Two equal rooms joined by one door

The hard box 0 < x < 10, 0 < y < 11 has a thin hard wall at x = 5, open for 0 < y < 9. Bound the lowest levels of the continuum −∇².

Bounds, including those on the lowest level's shift, are rounded outwards (lower ones down, upper ones up). Gaps and the shift come from the printed numbers.

Without the wall, the first levels are 221π²/12100 = 0.1803 and 521π²/12100 = 0.4250. With the door shut, the first is 146π²/3025 = 0.47635. At energy E, the mode sin qy with q = mπ/11 has κ = √(q² − E), and with unit value at the wall and zero at both ends, its slope drops there by D = 2κ coth 5κ.

Weinstein's method lowers the levels by relaxing ψ = 0 on the wall to the single condition ∫gψ dy = 0. Take g = 6 on (9, 9.25) and 1 on (9.25, 11), so that G = ∫g sin qy dy = [6 cos(9q) − 5 cos(37q/4) − cos(11q)]/q. At E = 0.195:

m | κ | D | G | G²/D ≤
1 | 0.336798i | −0.07657 | 1.1935 | −18.60
2 | 0.3623 | 0.7644 | −2.120 | 5.88
3 | 0.7342 | 1.470 | 2.580 | 4.53
4 | 1.0536 | 2.107 | −2.497 | 2.96
5 | 1.358 | 2.716 | 1.9288 | 1.37
6 | 1.6557 | 3.311 | −1.055 | 0.34
7 | 1.950 | 3.900 | 0.122 | 0.01
8 | 2.2417 | 4.483 | 0.622 | 0.09
9 | 2.532 | 5.064 | −0.994 | 0.20
10 | 2.8216 | 5.643 | 0.924 | 0.16

The later terms add at most 2.14, for a total of at most −0.92. A negative total means that the constraint removes the one level below E, so λ₁ ≥ 0.195. From above, let ψ solve −∇²ψ = Eψ in each room. Across the door it is piecewise linear, with 0 at the ends and 3 at 4.5 and 1 at 8.5. Its transform is F = [7/6 sin(9q/2) + 3/2 sin(17q/2) − 2 sin(9q)]/q². At E = 0.202:

m | κ | D | F | F²D ≤
1 | 0.34703i | −0.1151 | 12.510 | −18.01
2 | 0.3525 | 0.7478 | 2.959 | 6.55
3 | 0.7295 | 1.461 | −2.0185 | 5.96
4 | 1.0503 | 2.101 | 0.021 | 0.01
5 | 1.3554 | 2.711 | −0.500 | 0.68
6 | 1.6536 | 3.307 | 0.666 | 1.47
7 | 1.948 | 3.896 | 0.139 | 0.08
8 | 2.240 | 4.480 | −0.393 | 0.70
9 | 2.531 | 5.062 | 0.159 | 0.13
10 | 2.8204 | 5.641 | −0.231 | 0.31

The later terms add at most 1.97, for a total of at most −0.15. This has the sign of ∫|∇ψ|² − Eψ², so λ₁ ≤ 0.202. With several functions of each kind the sums become matrices, whose negative eigenvalues count the levels. The first row below starts afresh, with a constant g on each piece of wall and a single hat function in each door, and later rows subdivide these, most finely near the wall's tips. Levels that the first row already fixes to within 0.05% are left out.

functions g, ψ | λ₁ | λ₂ | λ₃ | λ₅ | λ₁'s gap/shift | time
1, 1 | 0.192 to 0.211 | 0.4675 to 0.4764 | 0.476 to 0.697 | 0.895 to 0.994 | 6.8% | 90 ms
4, 3 | 0.1961 to 0.2011 | 0.4763 to 0.4764 | 0.479 to 0.570 | 0.902 to 0.982 | 1.8% | 0.1 s
7, 7 | 0.19646 to 0.19720 | 0.4763 to 0.4764 | 0.4808 to 0.4880 | 0.903 to 0.924 | 0.26% | 0.2 s
14, 15 | 0.196575 to 0.196659 | 0.4763 to 0.4764 | 0.4812 to 0.4821 | 0.9032 to 0.9055 | 0.030% | 0.2 s

The shift of λ₁ from the shut room is 0.2796 to 0.2798, and the table divides by the first. This shift is also the splitting from the lowest odd state, since that ignores the door.